Moment hierarchy for the spin-1/2 Heisenberg model on a four-coordinated tetragonal net, J = (1, 1, 1)

Spins 1/2 sit on an infinite four-coordinated tetragonal net. Its 3D cell has eight sites (A1 to A8), and A5(−1,0,−1) is A5 shifted by (−1,0,−1) cells. Each cell's 16 bonds form three symmetry classes:
class 1, J₁ = 1: A1–A3, A1–A6, A2–A4, A2–A5, A3–A7, A4–A8, A5–A8, A6–A7 (making squares)
class 2, J₂ = 1: A1–A2, A3–A5(−1,0,−1), A4–A6(1,0,1), A7–A8 (making dimers)
class 3, J₃ = 1: A1–A4(0,1,0), A2–A3(1,0,0), A5–A7(1,1,1), A6–A8(0,0,−1) (making dimers)
H = Σ J Sᵢ·Sⱼ counts each bond once, with ħ = 1. Bound the ground-state energy per site, e.

Bounds and proved ranges are rounded outwards (lower ends down, upper ends up), and a tiny safety margin can shift even round values. Gaps and percentages come from the printed numbers.

Let c₁, c₂, c₃ be the means of ⟨S·S⟩ over each class. Then e = c₁ + 0.5 c₂ + 0.5 c₃. Squares give a first bound. Their four-spin terms cancel by S×S = iS, and an unbonded pair is given its extreme S·S.
Let S be A1's spin, and L₁ the sum over A3, A6, L₂ the spin of A2 and L₃ the spin of A4(0,1,0). For U = −3S − 0.5 L₁ − 0.5 L₂ − 0.5 L₃ + iS×(L₁ + L₂ + L₃) and V = 1.5 + S·(L₁ + L₂ + L₃),
  0 ≤ U†·U + V² = 9 + 10S·L₁ + 10S·L₂ + 10S·L₃ + L₁² + 2L₁·L₂ + 2L₁·L₃ + L₂² + 2L₂·L₃ + L₃².
On average S·L₁ = 2c₁, S·L₂ = c₂, S·L₃ = c₃, L₁² ≤ 2, L₁·L₂ ≤ 0.5, L₁·L₃ ≤ 0.5, L₂² = 0.75, L₂·L₃ ≤ 0.25 and L₃² = 0.75, so 20c₁ + 10c₂ + 10c₃ ≥ −15.
Multiplying by 0.05 gives e ≥ −0.7500.

Any state bounds e from above. These repeat a unit along the given cell vectors, perhaps with commuting or disjoint gates on top, so that interval arithmetic can evaluate them on the infinite lattice.
optimized unit | repeated by | e ≤
16 unentangled spins | (1,1,0) (1,0,1) (0,1,1) | −0.5 + 10⁻⁶
16 spins with 32 commuting gates exp(−iθSᶻSᶻ), one a bond, in local axes | (1,1,0) (1,0,1) (0,1,1) | −0.6394
one 16-site cluster | (1,1,0) (1,0,1) (0,1,1) | −0.6051
one 16-site cluster joined by four 4-site gates | (1,1,0) (1,0,1) (0,1,1) | −0.6445

The matrix ⟨P†Q⟩ over any list of operators is positive semidefinite in every state. A ground state averaged over symmetries keeps its energy, so entries can be equated under translations and 8 point operations, and many vanish or coincide by spin symmetries and time reversal. Optimizing over the remaining entries, or moments, is a semidefinite program, whose dual certificate is verified in interval arithmetic. The list is centred on A1, with 1 included, and reach is the sum of an operator's sites' distances from the centre, in bonds. For example, with A1, A3, A2 as sites 0 to 2, the matrix's real part, summed over components, includes
P \ Q | S₀ | S₁ | S₂ | iS₀×S₁ | iS₀×S₂
S₀ | 3/4 | c₁ | c₂ | −c₁ | −c₂
S₁ | c₁ | 3/4 | ⟨S₁·S₂⟩ | c₁ | 0
S₂ | c₂ | ⟨S₁·S₂⟩ | 3/4 | 0 | c₂
iS₀×S₁ | −c₁ | c₁ | 0 | 3/8 − (1/2)c₁ | (1/2)⟨S₁·S₂⟩
iS₀×S₂ | −c₂ | 0 | c₂ | (1/2)⟨S₁·S₂⟩ | 3/8 − (1/2)c₂

rung | operators added (how many) | moments | e ≥ | relative gap to −0.6445 | uncertified c₁, c₂, c₃ | seconds
1 | Sᵢ to reach 1 (5) | 9 | −1.5001 | 133% | −0.75, −0.75, −0.75 | <0.1
2 | Sᵢ to reach 3 (40) | 136 | −1.5001 | 133% | −0.75, −0.75, −0.75 | <0.1
3 | Sᵢ·Sⱼ on bonds to reach 3 (16) | 203 | −1.0001 | 55% | −0.50, −0.50, −0.50 | <0.1
4 | Sᵢ×Sⱼ on bonds to reach 3 (16) | 336 | −0.7091 | 10% | −0.36, −0.35, −0.35 | <0.1
5 | rank-2 SᵢSⱼ on bonds to reach 3 (16) | 336 | −0.7091 | 10% | −0.36, −0.35, −0.35 | <0.1
6 | products of spins two steps apart to reach 2 (51) | 801 | −0.6957 | 7.9% | −0.35, −0.34, −0.34 | 0.3
7 | three-spin products to reach 2 (24) | 972 | −0.6937 | 7.6% | −0.35, −0.34, −0.34 | 0.5
8 | Sᵢ to reach 4 (83); Sᵢ·Sⱼ on bonds to reach 5 (48); Sᵢ×Sⱼ on bonds to reach 5 (48); rank-2 SᵢSⱼ on bonds to reach 5 (48); three-spin products to reach 4 (76) | 4422 | −0.6845 | 6.2% | −0.35, −0.34, −0.33 | 15
Rank 2 is the symmetric traceless part of the tensor product, and pairs two steps apart get all three products. Three-spin products live on connected triples, as Sᵢ(Sⱼ·Sₖ) and Sᵢ·(Sⱼ×Sₖ). The levels of a three-arm star require 2c₁ + c₂ ≥ −1.25, but rungs 1, 2 and 3 have −2.25, −2.25 and −1.50. Rung 4 has −1.07.

Starting from rung 7's −0.6937, each group of operators is either dropped or extended by one shell, and the extensions' gains were used to choose rung 8:
operators | e ≥ if dropped | next reach (how many) | moments | e ≥ if extended
Sᵢ | −0.7180 | 4 (83) | 1905 | −0.6914
Sᵢ·Sⱼ on bonds | −0.6945 | 5 (48) | 1489 | −0.6936
Sᵢ×Sⱼ on bonds | −0.7101 | 5 (48) | 2006 | −0.6904
rank-2 SᵢSⱼ on bonds | −0.6937 | 5 (48) | 2523 | −0.6937
products of spins two steps apart | −0.7050 | not run | – | –
three-spin products | −0.6957 | 3 (72) | 1476 | −0.6915
Dropping Sᵢ costs most, 0.0243 or 49% of that rung's gap. Of the extensions that were run, that of Sᵢ×Sⱼ on bonds gains most, 0.0033 or 6.7% of that rung's gap. Adding Sᵢ·Sⱼ on bonds gained 0.5 at first, but only 0.0008 of that is lost by dropping them now.

Rung 8 raises the −0.7500 worked out above to −0.6845, with a separate certificate that isn't printed. So −0.6845 ≤ e ≤ −0.6445, which is 0.1445 to 0.1845 below the unentangled state's −0.5. Quantum Monte Carlo on 1728 sites at temperature 1/40 gives an uncertified −0.6580 ± 0.0001, 66% of the way from the lower bound to the upper. Minimizing and maximizing a mean under rung 7 and e ≤ −0.6445 bounds it too.
symmetry-averaged mean | rung 8, uncertified | best trial state | proved range
c₁ | −0.349 | −0.329 | −0.453 to −0.207
c₂ | −0.337 | −0.327 | −0.537 to −0.119
c₃ | −0.334 | −0.303 | −0.538 to −0.120
S·S on A1–A7 (2 steps) | 0.215 | not run | ≥ 0.039
S·S on A1–A5 (2 steps) | 0.192 | not run | 0.007 to 0.248
S·S on A1–A8 (3 steps) | −0.200 | not run | −0.385 to 0.062
S·S on A1–A5(0,0,−1) (3 steps) | −0.192 | not run | not run
S·S on A1–A6(0,0,1) (4 steps) | 0.182 | not run | not run

At other values of J₃, rung 7 and a state with commuting gates, its repeating unit and angles chosen afresh for each row, give these bounds, beside the rung's uncertified means:
J₃ | e ≥ | e ≤ | relative gap | c₁ | c₂ | c₃ | S·S on A1–A7
0.25 | −0.5999 | −0.5421 | 11% | −0.40 | −0.37 | −0.15 | 0.22
0.5 | −0.6230 | −0.5697 | 9.4% | −0.38 | −0.37 | −0.22 | 0.22
0.75 | −0.6547 | −0.6020 | 8.8% | −0.37 | −0.36 | −0.28 | 0.22
1.25 | −0.7397 | −0.6820 | 8.5% | −0.33 | −0.32 | −0.39 | 0.21
1.5 | −0.7921 | −0.7300 | 8.5% | −0.31 | −0.30 | −0.44 | 0.19
2 | −0.9135 | −0.8422 | 8.5% | −0.26 | −0.26 | −0.52 | 0.16